CN¹²⁺ at a bond length of 1: a lower bound from the local energy, built term by term

An electron moves around two fixed nuclei on the z axis: A, of charge 7, at z = −0.5, and B, of charge 6, at z = 0.5. Its distances are a from A and b from B. E is the ground-state energy. In atomic units, without the constant Coulomb energy between A and B,
  H = −∇²/2 + V, with V = −7/a − 6/b.
A large variational calculation gives E ≈ −30.5451 (computed), and the continuum starts at 0. The task is to prove a lower bound without a basis set.

The configurations are |a − b| ≤ 1 ≤ a + b. Let c = (a² + b² − 1)/(2ab), the cosine of the angle between the directions to A and B. The lowest state is unique and has no nodes, so it is a function of a and b. With Δ = ∇²,
  |∇a|² = 1, |∇b|² = 1, ∇a·∇b = c, Δa = 2/a, Δb = 2/b.

The local energy of φ = exp(−S) is
  W = Hφ/φ = V + ΔS/2 − |∇S|²/2.
For any state ψ of this form, integration by parts gives ⟨ψ|H − W|ψ⟩ = ∫|∇ψ − ψ∇φ/φ|²/2 ≥ 0, so E ≥ inf W (Barta's inequality). Here S must be finite inside the region. It may have cusps, but no kink across a surface, which would add a delta function to W. W is concave in the coefficients of S, so optimizing them is a convex problem with one constraint for each configuration, and only a few constraints are active. Adding a multiple of f to S changes W at the rate Δf/2 − ∇S·∇f. It can raise the best bound by at most its coefficient times the sum of these rates, weighted by the active constraints' Lagrange multipliers. Limits are for ε → 0⁺. Where W diverges, the constraint is that its leading coefficient is not negative, and the rates are those of that coefficient. The rates use the printed coefficients. Multipliers and optimized values are only computed. The multipliers add up to 1, apart from those where W diverges, and negligible ones are left out. “Proved” means that W ≥ the bound, with its denominators cleared, was verified rigorously for all configurations by Bernstein subdivision. Proved bounds are rounded down, and the gaps and their percentages come from the bounds and E as printed.

Start with S = αa + βb, for which
  W = (α − 7)/a + (β − 6)/b − α²/2 − β²/2 − αβc.
With β = 6 and α = 7, E ≥ −85 is proved, which leaves a gap of 54 to the computed E.
At the optimum, the active constraints are:
  (1) a = 0.2, b = 1.2 (on the axis, on the side of A): W = −α²/2 − αβ − β²/2 + 5α + 5β/6 − 40, multiplier 1
  (2) a = 1 + ε, b = ε (at B): εW → β − 6, multiplier 12
  (3) a = ε, b = 1 + ε (at A): εW → α − 7, multiplier 8
Constraint (1) lies on a = b − 1, where
  W = (β − 6)/b − (α + β)²/2 + (α − 7)/(b − 1).

Each new term comes from a scan of simple ones, with constants sized from the variational wave function. Every candidate in turn is added, with all the coefficients roughly optimized, and one is picked by how much of the gap it closes, with a penalty for a long Δf. The other candidates shown are sampled afterwards, favouring those that gain, but leaving out any that beat it or nearly tie. Pairs of the candidates shown are tried too, though some may be skipped. A pair is kept only if it looks clearly better than those tried that include the term picked and have no tiny coefficient. The search also tries dropping a term that it added earlier, or changing any constant in it. These tries are reported only when they are adopted.

Round 1. About 55 candidates are tried for a term γf, including these:
  f = ln(0.5 + a), Δf = 2/(a(0.5 + a)) − 1/(0.5 + a)².
  f = ln(1.5 + a − b), Δf = 2/(a(1.5 + a − b)) − 2/(b(1.5 + a − b)) + 2(c − 1)/(1.5 + a − b)².
  f = ln(0.2 + a²), Δf = 6/(0.2 + a²) − 4a²/(0.2 + a²)².
  f = ln(3 − a + b), Δf = −2/(a(3 − a + b)) + 2/(b(3 − a + b)) + 2(c − 1)/(3 − a + b)².
  f = a/(1 + b), Δf = 2/(a(1 + b)) − 2a/(b(1 + b)²) − 2c/(1 + b)² + 2a/(1 + b)³.
With all the coefficients optimized again:
  f | rates at (1), (2), (3) | weighted sum | best γ | bound
  ln(0.5 + a) | −12.4, 0, 2 | 3.6 | no gain (meaning under about 1% of what is left to gain)
  ln(1.5 + a − b) | 8.3, −0.4, 2 | 20 | 3.8 | −40
  ln(0.2 + a²) | −11, 0, 0 | −11 | no gain
  ln(3 − a + b) | −1.0, 0.5, −0.25 | 3 | 24 | −32
  a/(1 + b) | −3.3, −1, 0.5 | −11 | −8.4 | −50
Keep ln(3 − a + b), so that S = αa + βb + γ ln(3 − a + b).
With γ = 24.4, β = −5.9 and α = 13.3, E ≥ −31.97 is proved, which leaves a gap of 1.4.
At the optimum, the active constraints are:
  (1) a = 0.14, b = 1.006 (on the side of A): multiplier 0.94
  (2) a = 1.03, b = 0.11 (on the side of B): multiplier 0.06

Round 2. About 50 candidates are tried for a term δf, including these:
  f = ab/(0.5 + ab), Δf = −2(1 − 3a² − 2ab − 3b² + 2a³b + 2ab³)/(ab(1 + 2ab)³).
  f = ab/(0.5 + a + b), Δf = 2a/(b(0.5 + a + b)) + 2b/(a(0.5 + a + b)) + 2c/(0.5 + a + b) − 2a(2 + c)/(0.5 + a + b)² − 2b(2 + c)/(0.5 + a + b)² + 4ab(1 + c)/(0.5 + a + b)³.
  f = (a − b)²/(0.5 + (a − b)²), Δf = 4(1 − 9a² + 18ab − 9b² + 2a⁴ − 8a³b + 12a²b² − 8ab³ + 2b⁴)/(ab(1 + 2a² − 4ab + 2b²)³).
  f = b²/(3 + b), Δf = 6/(3 + b) − 6b/(3 + b)² + 2b²/(3 + b)³.
  f = (a − b)³, Δf = −6a²/b + 30a + 6b²/a − 30b − 12ac + 12bc.
With all the coefficients optimized again:
  f | rates at (1), (2) | weighted sum | best δ | bound
  ab/(0.5 + ab) | −1.8, 1.4 | −1.6 | −0.22 | −31.61
  ab/(0.5 + a + b) | −0.28, 1.3 | −0.19 | −1.5 | −31.68
  (a − b)²/(0.5 + (a − b)²) | −0.97, −3.2 | −1.1 | −0.92 | −30.94
  b²/(3 + b) | 0.051, 0.49 | 0.077 | no gain
  (a − b)³ | −3.9, −9.5 | −4.2 | −0.16 | −31.37
Keep (a − b)²/(0.5 + (a − b)²), so that S = αa + βb + γ ln(3 − a + b) + δ(a − b)²/(0.5 + (a − b)²).
With δ = −0.92, γ = 20.5, β = −4.58 and α = 11.77, E ≥ −30.96 is proved, which leaves a gap of 0.41.
At the optimum, the active constraints are:
  (1) a = 0.129, b = 1.02 (on the side of A): multiplier 0.832
  (2) a = 0.42, b = 0.73 (on the side of A): multiplier 0.16
  (3) a = 1.06, b = 0.1 (on the side of B): multiplier 0.008

Round 3. About 45 candidates are tried for a term ηf, including these:
  f = (a − b)²/(0.2 + (a − b)²), Δf = 10(1 − 18a² + 36ab − 18b² + 5a⁴ − 20a³b + 30a²b² − 20ab³ + 5b⁴)/(ab(1 + 5a² − 10ab + 5b²)³).
  f = ln(0.2 + a²).
  f = (a − b)⁶, Δf = 12(a − b)⁵/a − 12(a − b)⁵/b + 60(1 − c)(a − b)⁴.
  f = ln(a + b), Δf = 2/(a(a + b)) + 2/(b(a + b)) − 2(1 + c)/(a + b)².
  f = ln(0.3 + b²), Δf = 6/(0.3 + b²) − 4b²/(0.3 + b²)².
  f = b/(0.5 + a), Δf = 2/(b(0.5 + a)) − 2b/(a(0.5 + a)²) − 2c/(0.5 + a)² + 2b/(0.5 + a)³.
With all the coefficients optimized again:
  f | rates at (1), (2), (3) | weighted sum | best η | bound
  (a − b)²/(0.2 + (a − b)²) | −1.2, 8.2, −2.5 | 0.29 | 0.17 | −30.93
  ln(0.2 + a²) | 4.8, −7.9, −7.0 | 2.7 | 0.048 | −30.83
  (a − b)⁶ | 9.9, 0.53, −27 | 8.1 | 0.016 | −30.83
  ln(a + b) | −0.94, −0.42, −1.9 | −0.86 | −0.19 | −30.79
  ln(0.3 + b²) | −1.5, 5.9, 5.1 | −0.26 | −0.43 | −30.89
  b/(0.5 + a) | 0.53, 8.5, 2.0 | 1.8 | 0.049 | −30.87
Keep ln(a + b), so that S = αa + βb + γ ln(3 − a + b) + δ(a − b)²/(0.5 + (a − b)²) + η ln(a + b).
With η = −0.2, δ = −0.91, γ = 20.5, β = −4.397 and α = 11.96, E ≥ −30.81 is proved, which leaves a gap of 0.26.
At the optimum, the active constraints are:
  (1) a = 0.186, b = 1.076 (on the side of A): multiplier 0.62
  (2) a = 0.483, b = 0.788 (on the side of A): multiplier 0.2
  (3) a = 0.055, b = 0.945 (between A and B, on the side of A): multiplier 0.17
  (4) a = 1.11, b = 0.15 (on the side of B): multiplier 0.01

Round 4. Try other constants in the term (a − b)²/(0.5 + (a − b)²), written as (a − b)²/((a − b)² + k):
  k = 0.1: −31.574
  k = 0.2: −31.289
  k = 1: −30.748
  k = 3: −31.145
Keep k = 1, so that S = αa + βb + γ ln(3 − a + b) + δ(a − b)²/(1 + (a − b)²) + η ln(a + b).
With η = −0.2, δ = −1.45, γ = 17.7, β = −3.347 and α = 10.901, E ≥ −30.76 is proved, which leaves a gap of 0.21.
At the optimum, the active constraints are:
  (1) a = 0.147, b = 1.111 (on the side of A): multiplier 0.607
  (2) a = 0.15, b = 0.85 (between A and B, on the side of A): multiplier 0.38
  (3) a = 1.12, b = 0.14 (on the side of B): multiplier 0.008
  (4) a = 0.0175, b = 0.9825 (between A and B, on the side of A): multiplier 0.005

Round 5. About 40 candidates are tried for a term ζf, including these:
  f = b/(0.1 + a), Δf = 2/(b(0.1 + a)) − 2b/(a(0.1 + a)²) − 2c/(0.1 + a)² + 2b/(0.1 + a)³.
  f = (a − b)²/(0.2 + (a − b)²).
  f = ln(0.1 + a), Δf = 2/(a(0.1 + a)) − 1/(0.1 + a)².
  f = (a − b)⁵, Δf = 10(a − b)⁴/a − 10(a − b)⁴/b + 40(1 − c)(a − b)³.
  f = (a − b)⁶.
With all the coefficients optimized again:
  f | rates at (1), (2), (3), (4) | weighted sum | best ζ | bound
  b/(0.1 + a) | 48, 99, 0.067, −2800 | 53 | no gain
  (a − b)²/(0.2 + (a − b)²) | −1.5, 1.3, −1.7, −14 | −0.50 | −0.23 | −30.657
  ln(0.1 + a) | −9.8, −7.4, −4.9, 390 | −6.8 | no gain
  (a − b)⁵ | 15.2, −22.8, −23.7, 148 | 1.1 | 0.0051 | −30.745
  (a − b)⁶ | −16.5, 22.0, −27.1, −161 | −2.7 | −0.0039 | −30.743
Keep (a − b)²/(0.2 + (a − b)²), so that S = αa + βb + γ ln(3 − a + b) + δ(a − b)²/(1 + (a − b)²) + η ln(a + b) + ζ(a − b)²/(0.2 + (a − b)²).
With ζ = −0.23, η = −0.2, δ = −1.24, γ = 18.1, β = −3.507 and α = 11.047, E ≥ −30.662 is proved, which leaves a gap of 0.12.

In all, S = 11.047a − 3.507b + 18.1 ln(3 − a + b) − 1.24(a − b)²/(1 + (a − b)²) − 0.2 ln(a + b) − 0.23(a − b)²/(0.2 + (a − b)²)
gives E ≥ −30.662. The gap is 0.21% of the first one, and 0.38% of the binding energy. Optimized, all the terms give −30.657, and leaving out one that was added earlier would give:
  without ln(3 − a + b): −34.8
  without (a − b)²/(1 + (a − b)²): −31.29
  without ln(a + b): −30.81